The ground-state spin of Cu₁₀Ni₂ as a 12-site fragment of the face-centred cubic lattice

Sites 1, 3…10, 12 are Cu²⁺ (s = 1/2); sites 2, 11 are Ni²⁺ (s = 1). H = Σ J Sᵢ·Sⱼ over 19 bonds (model values, cm⁻¹):
J = 100 on 1–4, 1–5, 4–5, 6–7, 8–9, 8–12, 9–12
J = 40 on 3–5, 5–7, 6–8, 8–10
J = 20 on 1–2, 2–3, 2–4, 2–5, 8–11, 9–11, 10–11, 11–12
Without diagonalizing, which total spin from 0 to 7 has the least energy E(S)? M is the total Sᶻ.

Bounds are rounded outwards (lower ones down, upper ones up). Differences and the percentage come from the printed bounds.

Lieb–Mattis fails on the loop 1–2–4–1, with its 3 antiferromagnetic bonds. A best collinear state turns 2, 5, 6, 9, 10, 12 down and frustrates 1–4, 2–5, 8–11, 9–12, for an energy −295 + 2×70 = −155 and |M| = 0.

S(A) sums the spins on the sites A, and a ⊗ b → c gives the sizes of two spins and of their sum. In a coupled state Sᵢ acts as gᵢS(A) (projection theorem), with g = 1 at first. Joining A to B adds the energy K times the product S(A)·S(B), where K = Σ J gᵢgⱼ over the bonds between them:
  Align S(1,4) to 1: g = 1/2, inner bonds 100×0.25 = 25.
  Align S(9,12) to 1: g = 1/2, inner bonds 100×0.25 = 25.
  S₁₀ with S₁₁, 1/2 ⊗ 1 → 1/2: product (0.75 − 0.75 − 2)/2 = −1, K = 20, energy −20; g scales by (0.75 − 1)/0.75 = −1/3 and 4/3.
  S₂ with S₃, 1 ⊗ 1/2 → 1/2: product (0.75 − 2 − 0.75)/2 = −1, K = 20, energy −20; g scales by (2 − 1)/0.75 = 4/3 and −1/3.
  S(1,4) with S₅, 1 ⊗ 1/2 → 1/2: product (0.75 − 2 − 0.75)/2 = −1, K = 2×100×(1/2) = 100, energy −100; g scales by (2 − 1)/0.75 = 4/3 and −1/3.
  S₈ with S(9,12), 1/2 ⊗ 1 → 1/2: product (0.75 − 0.75 − 2)/2 = −1, K = 2×100×(1/2) = 100, energy −100; g scales by (0.75 − 1)/0.75 = −1/3 and 4/3.
  S(1,4,5) with S(2,3), 1/2 ⊗ 1/2 → 0: product (0 − 0.75 − 0.75)/2 = −0.75, K = 2×20×(2/3)×(4/3) + 20×(−1/3)×(4/3) + 40×(−1/3)×(−1/3) = 280/9, energy −70/3.
  S₆ with S₇, 1/2 ⊗ 1/2 → 0: product (0 − 0.75 − 0.75)/2 = −0.75, K = 100, energy −75.
  S(8,9,12) with S(10,11), 1/2 ⊗ 1/2 → 0: product (0 − 0.75 − 0.75)/2 = −0.75, K = 40×(−1/3)×(−1/3) + 20×(−1/3)×(4/3) + 2×20×(2/3)×(4/3) = 280/9, energy −70/3.
So min E ≤ 2×25 − 2×20 − 2×100 − 2×70/3 − 75 = −935/3, with S = 0. A matrix-product state certifies E(0) ≤ −319.81. Any sector with a lower bound above that is out.

Split H − 60M into solvable pieces, whose minima add up to a lower bound. M′ is a piece's own M:
  20 S₁·S₄ − 20M′ is least at 1/2 ⊗ 1/2 → 0: 20×(−0.75) − 20×0 = −15; likewise S₉·S₁₂
  20 S₂·S₃ − 30M′ is least at 1 ⊗ 1/2 → 1/2: 20×(−1) − 30×(1/2) = −35; likewise S₁₀·S₁₁
  20 S₃·S₅ − 20M′ is least at 1/2 ⊗ 1/2 → 0: 20×(−0.75) − 20×0 = −15; likewise S₈·S₁₀
  60 S₆·S₇ − 60M′ is least at 1/2 ⊗ 1/2 → 0: 60×(−0.75) − 60×0 = −45
  20 S₅·S(1,3,4,7) is least at 1/2 ⊗ 2 → 3/2: 20×(−1.5) = −30; likewise S₈·S(6,9,10,12)
  20 S₆·S(7,8) is least at 1/2 ⊗ 1 → 1/2: 20×(−1) = −20; likewise S₇·S(5,6)
  30 S(1,4,5)² − 10M′ is least at spin 1/2: 30×0.75 − 10×(1/2) = 17.5; likewise S(8,9,12)²
  10 S(1,2,4,5)² − 30M′ is least at spin 1/2: 10×0.75 − 30×(1/2) = −7.5; likewise S(8,9,11,12)²
Bonds in several pieces get their full J: 60 + 2×20 = 100 on 1–4, 1–5, 6–7; 2×20 = 40 on 3–5, 5–7 (and bonds equivalent by symmetry). The pieces' fields total 30 + 20 + 10 = 60 on 1, 4, 5, 8, 9, 12; 2×30 = 60 on 2, 11; 30 + 20 = 50 on 3, 10; 60 on 6, 7. The field missing on single spins costs at most 2×10×(1/2) = 10. Subtract the squares' s(s+1) terms, 220. The sum is −2×15 − 2×35 − 2×15 − 45 − 2×30 − 2×20 + 2×17.5 − 2×7.5 − 10 − 220 = −485, so at M = S, E(S) ≥ −485 + 60S. That reaches −319.81 at S ≈ 2.75, and excludes S ≥ 3.

A moment bound minimizes ⟨H⟩ requiring only ⟨O†O⟩ ≥ 0 for spin polynomials O of a given degree (at degree 3, scalars and vectors on connected sites), and that S² acts as S(S+1) in the moments used. Optimality adds two facts about a sector's lowest state: ⟨[H, Sᵢ·Sⱼ×Sₖ]⟩ = 0, and ⟨[O, [H, O]]⟩ ≥ 0 for O = Σ c Sᵢ·Sⱼ. Certified bounds on E(S) (costs are for S = 0), with a dash where one wasn't run:
S | multiplets | degree 1 (26 moments, <0.1 s) ≥ | degree 2 (469, 0.2 s) ≥ | + optimality (469, 0.5 s) ≥ | + degree 3 (1167, 1 s) ≥ | trial ≤
0 | 207 | −476.99 | −320.53 | −320.07 | −319.82 | −319.81
1 | 497 | −469.15 | −310.00 | −308.53 | −305.21 | −305.01
2 | 526 | −451.47 | −290.83 | – | – | –
The spins not listed are already excluded.

Degree 1 removes none; degree 2 removes S = 1 and 2. E(0) is enclosed to 0.01 cm⁻¹ (0.0031% of 319.81). So the ground state has S = 0, as the collinear state suggests. The lowest level of another spin lies between −305.21 + 319.81 = 14.6 and −305.01 + 319.82 = 14.81 cm⁻¹ higher.

Uncertified, symmetrized ⟨Sᵢ·Sⱼ⟩ at S = 0 in the last relaxation (trial state in brackets), for one bond of each symmetry class: −0.73 (−0.73) on 1–2, 0.25 (0.25) on 1–4, −0.48 (−0.48) on 1–5, −0.97 (−0.97) on 2–3, 0.44 (0.44) on 2–5, −0.21 (−0.21) on 3–5, −0.08 (−0.08) on 5–7, −0.73 (−0.73) on 6–7.